Two strictly correlated electrons in a power-law cloud with a dome-shaped core

In continuous three-dimensional space, two electrons have a density ρ that is the sum of a part ∝ √(1 − r²/4) for r < 2, holding 1.5, and a part ∝ (1 + r²/36)⁻⁵, holding 0.5. Pairs at distance d repel with w = exp(−d/2)/d. V is the least mean repulsion of any plan, a joint distribution of the two positions with density ρ.

Bounds on the repulsion are rounded outwards (lower ones down, upper ones up). Gaps come from the printed numbers.

The distance is at most r₁ + r₂, with equality on opposite sides of the centre. Its mean is therefore at most ∫rρ ≈ 1.5·1.358 + 0.5·4.074 = 4.074, and as w is falling and convex, V ≥ w(∫rρ) ≥ 0.0320. Convexity also makes it best to match small radii with large ones, since swapping partners brings two distances closer together whenever one pair has both larger radii. With N(r) the mean number within r, the optimal plan has N(r₁) = t and N(r₂) = 2 − t, for t uniform in (0, 1). The two radii meet at r = 1.56.

To bound its energy, cut t into K equal slices. Since w is convex, a pair's mean repulsion in a slice is at least w at its mean distance (Jensen), and at most the chord of w there, drawn across all distances that the positions' ranges allow (w at the least, if they are unbounded). For K = 5, with the chords from unrounded radii:
t | inner radius | outer radius | mean distance | repulsion ≥ | ≤
0 to 0.2 | 0 to 0.862 | 4.18 to ∞ | 0.6424 + 6.161 | 0.0048 | 0.0297
0.2 to 0.4 | 0.862 to 1.10 | 2.28 to 4.18 | 0.990 + 3.21 | 0.0291 | 0.0402
0.4 to 0.6 | 1.10 to 1.28 | 1.83 to 2.28 | 1.194 + 1.933 | 0.0669 | 0.0690
0.6 to 0.8 | 1.28 to 1.43 | 1.69 to 1.83 | 1.355 + 1.761 | 0.0675 | 0.0682
0.8 to 1 | 1.43 to 1.56 | 1.56 to 1.69 | 1.497 + 1.629 | 0.0670 | 0.0676

Averaging over the slices, with the last upper bound standing for V in gap/V:
K | V ≥ | V ≤ | gap/V | time
1 | 0.0320 | 0.2927 | 543% | <0.01 s
2 | 0.0417 | 0.1363 | 197% | <0.01 s
5 | 0.04706 | 0.05494 | 16% | 0.01 s
20 | 0.04795 | 0.04840 | 0.94% | 0.05 s
100 | 0.0480255 | 0.0480439 | 0.038% | 0.2 s
500 | 0.04802898 | 0.04802977 | 0.0016% | 1 s

The dual certificate is the Kantorovich potential u, with u′(r) = w′(r + f), where f is the partner's radius, and u(∞) = 0. Then u(r₁) + u(r₂) − w(d) is greatest on the plan, where it equals 0.1327, so V = ∫ρu − 0.1327. Uncertified values:
r | N(r) | f | w(r + f) | u(r) | u(f)
0.31 | 0.010 | 10.0 | 0.0006 | 0.1327 | 0.0006
0.54 | 0.051 | 6.85 | 0.0034 | 0.1325 | 0.0036
0.78 | 0.150 | 4.79 | 0.0111 | 0.1314 | 0.0124
0.99 | 0.296 | 3.235 | 0.0286 | 0.1287 | 0.0327
1.2 | 0.505 | 1.904 | 0.0682 | 0.1200 | 0.0810
1.3 | 0.627 | 1.81 | 0.0679 | 0.1144 | 0.0862
1.4 | 0.760 | 1.72 | 0.0674 | 0.1088 | 0.0912
1.5 | 0.904 | 1.626 | 0.0670 | 0.1033 | 0.0964
1.6 | 1.056 | 1.527 | 0.0670 | 0.0978 | 0.1019
1.8 | 1.358 | 1.312 | 0.0678 | 0.0868 | 0.1137
2.3 | 1.602 | 1.10 | 0.0537 | 0.0611 | 0.1254
4.8 | 1.851 | 0.778 | 0.0110 | 0.0123 | 0.1314